Band minimum with Rashba spin–orbit coupling and a Zeeman term, in a centred rectangular lattice with plane group c2mm

A spin-½ particle in the infinite plane has H = p² + 0.6 p₁σy − 0.6 p₂σx + 0.2 σz + V, where p₁ and p₂ are the components of −i∇ along ∇x and across it (on the side of ∇y), and

V = −3 C₁ − 2 C₂
C₁ = cos x cos y
C₂ = cos 2y

The coordinates are the phases bᵢ·r of the conventional cell's reciprocal basis, so ∇² = ∂x² + 2∂y², with energies in units of ħ²b₁²/2m. Reciprocal vectors G = (h, j) have integer entries with h + j even, and |G|² = h² + 2j². Bound its least energy E₁ over all Bloch vectors.

Bounds are rounded outwards (lower ones down, upper ones up), and squared distances are rounded up. Percentages come from the printed numbers.

Term by term, V ≥ v = −(3×1 + 2×1) = −5. First bound E₀, the least energy of p² + V, whose eigenfunction is positive and so fully symmetric.

function | t = p² | mean square
f₁ = 1 | 0 | 1
f₂ = cos x cos y | 3 | 1/4
f₃ = cos 2x | 4 | 1/2
f₄ = cos 2y | 8 | 1/2
f₅ = cos 2x cos 2y | 12 | 1/4
f₆ = cos x cos 3y | 19 | 1/4

C₁f₁ = f₂
C₂f₁ = f₄
Vf₁ = −3 f₂ − 2 f₄
C₁f₂ = (1/4) f₁ + (1/4) f₃ + (1/4) f₄ + (1/4) f₅
C₂f₂ = (1/2) f₂ + (1/2) f₆
Vf₂ = −0.75 f₁ − f₂ − 0.75 f₃ − 0.75 f₄ − 0.75 f₅ − f₆

Orthogonal to f₁ and f₂, p² + V ≥ t + v ≥ 4 − 5 = −1. So E = −1.875 is a lower bound if the Schur complement of p² + V − E on f₁ and f₂ is nonnegative. Each other function lowers that by at most the product of its couplings over t + v − E, which leaves [[a, b], [b, c]], with
a = 1.875 − 2/4.875 ≥ 1.4647
c = 0.96875 − 0.28125/0.875 − 0.28125/4.875 − 0.140625/8.875 − 0.25/15.875 ≥ 0.558
|b| = |−0.75 − 0.75/4.875| ≤ 0.9039
As a > 0 and ac ≥ b², E₀ ≥ −1.875. From above, f₁ + u f₂ has energy (−1.5 u + 0.5 u²)/(1 + 0.25 u²), and u = 1.1 gives E₀ ≤ −0.802. More functions give −1.2400 ≤ E₀ ≤ −1.2399.

Without V the least energy is min [p² − √(0.36 p² + 0.04)] = −0.2, so E₁ ≥ −5.200. Multiplying the minimizing spinor plane wave by that eigenfunction gives E₁ ≤ E₀ − 0.2 ≤ −1.439. Completing squares, H = (p₁ + 0.3σy)² + (p₂ − 0.3σx)² − 0.18 + 0.2σz + V. A gauge field, even a matrix one, can't bring the kinetic energy below that of the spinor's modulus, so this diamagnetic inequality gives E₁ ≥ E₀ − 0.18 − 0.2 ≥ −1.620. Or give a share s of p² to the spin terms and the rest to V, and add the two parts' least energies. These rows include the best of s = 0.1, 0.2, …, 0.9:

s | spin part ≥ | lattice part ≥ | E₁ ≥
0.2 | −0.473 | −1.512 | −1.985
0.4 | −0.270 | −1.877 | −2.147

V's symmetries, with the spin turned to match and time reversed for each reflection, leave 1/4 of the zone, a quadrilateral with corners Γ = (0, 0), (1, 0), (1, 1/4) and (0, 3/4). Keep 134 spinor waves, and use H ≥ p² − 0.6 |p| − 5.2 on the rest, with |p| ≥ |G| − max |k|, in a Schur complement at energy 1.2, to get a lower matrix. Cut the domain into cells, and let μ be the lower matrix's least eigenvalue at k, which is at most the lowest band there. For any point c, μ − |k − c|² is concave in k, so its least value at the corners bounds the whole cell. With rounded entries, eight triangles give E₁ ≥ −1.697:

corners | μ there | c | squared distance to c | least difference
Γ, (1/4, 1/4), (0, 3/8) | −1.538, −1.510, −1.500 | (0, 0.16) | 0.052, 0.079, 0.093 | −1.593
Γ, (1/2, 0), (1/2, 1/8) | −1.538, −1.490, −1.487 | (0.2, 0.05) | 0.045, 0.095, 0.102 | −1.589
Γ, (1/2, 1/8), (1/2, 1/2) | −1.538, −1.487, −1.465 | (0.23, 0.23) | 0.159, 0.095, 0.219 | −1.697
(0, 3/8), (1/2, 1/2), (0, 3/4) | −1.500, −1.465, −1.424 | (0.18, 0.51) | 0.069, 0.103, 0.148 | −1.572
(1/4, 1/4), (1/2, 1/2), (0, 3/8) | −1.510, −1.465, −1.500 | (0.23, 0.4) | 0.046, 0.093, 0.055 | −1.558
(1/2, 0), (1, 0), (1/2, 1/8) | −1.490, −1.405, −1.487 | (0.66, 0.06) | 0.033, 0.123, 0.035 | −1.528
(1/2, 1/8), (1, 0), (1, 1/4) | −1.487, −1.405, −1.424 | (0.71, 0.14) | 0.045, 0.124, 0.109 | −1.533
(1/2, 1/8), (1, 1/4), (1/2, 1/2) | −1.487, −1.424, −1.465 | (0.63, 0.3) | 0.079, 0.142, 0.097 | −1.566

Ritz's value at Γ gives E₁ ≤ −1.537719. The slack is the distance to the best upper bound, as a share of E₀ − E₁ ≈ 0.298. Now bisect the worst cell repeatedly, each half keeping its parent's bound if that is better. Here the corner values and distances aren't rounded.

method | E₁ ≥ | slack | time
diamagnetic | −1.620 | 28% | –
sharing, s = 0.2 | −1.985 | 150% | –
two triangles | −1.879 | 115% | 29 ms
eight triangles | −1.691 | 51% | 0.1 s
30 triangles | −1.5404 | 0.90% | 0.6 s
120 triangles | −1.537722 | 0.0010% | 2.7 s

So −1.537722 ≤ E₁ ≤ −1.537719. The spin terms gain between 1.48 and 1.49 times what they do without V. At other couplings:

spin–orbit terms times | E₀ − E₁ | without V | a near-best k
0.5 | [0.223, 0.224] | 0.200 | (0, 0)
1 | [0.297, 0.298] | 0.200 | (0, 0)
1.5 | [0.433, 0.437] | 0.252 | (0.38, 0)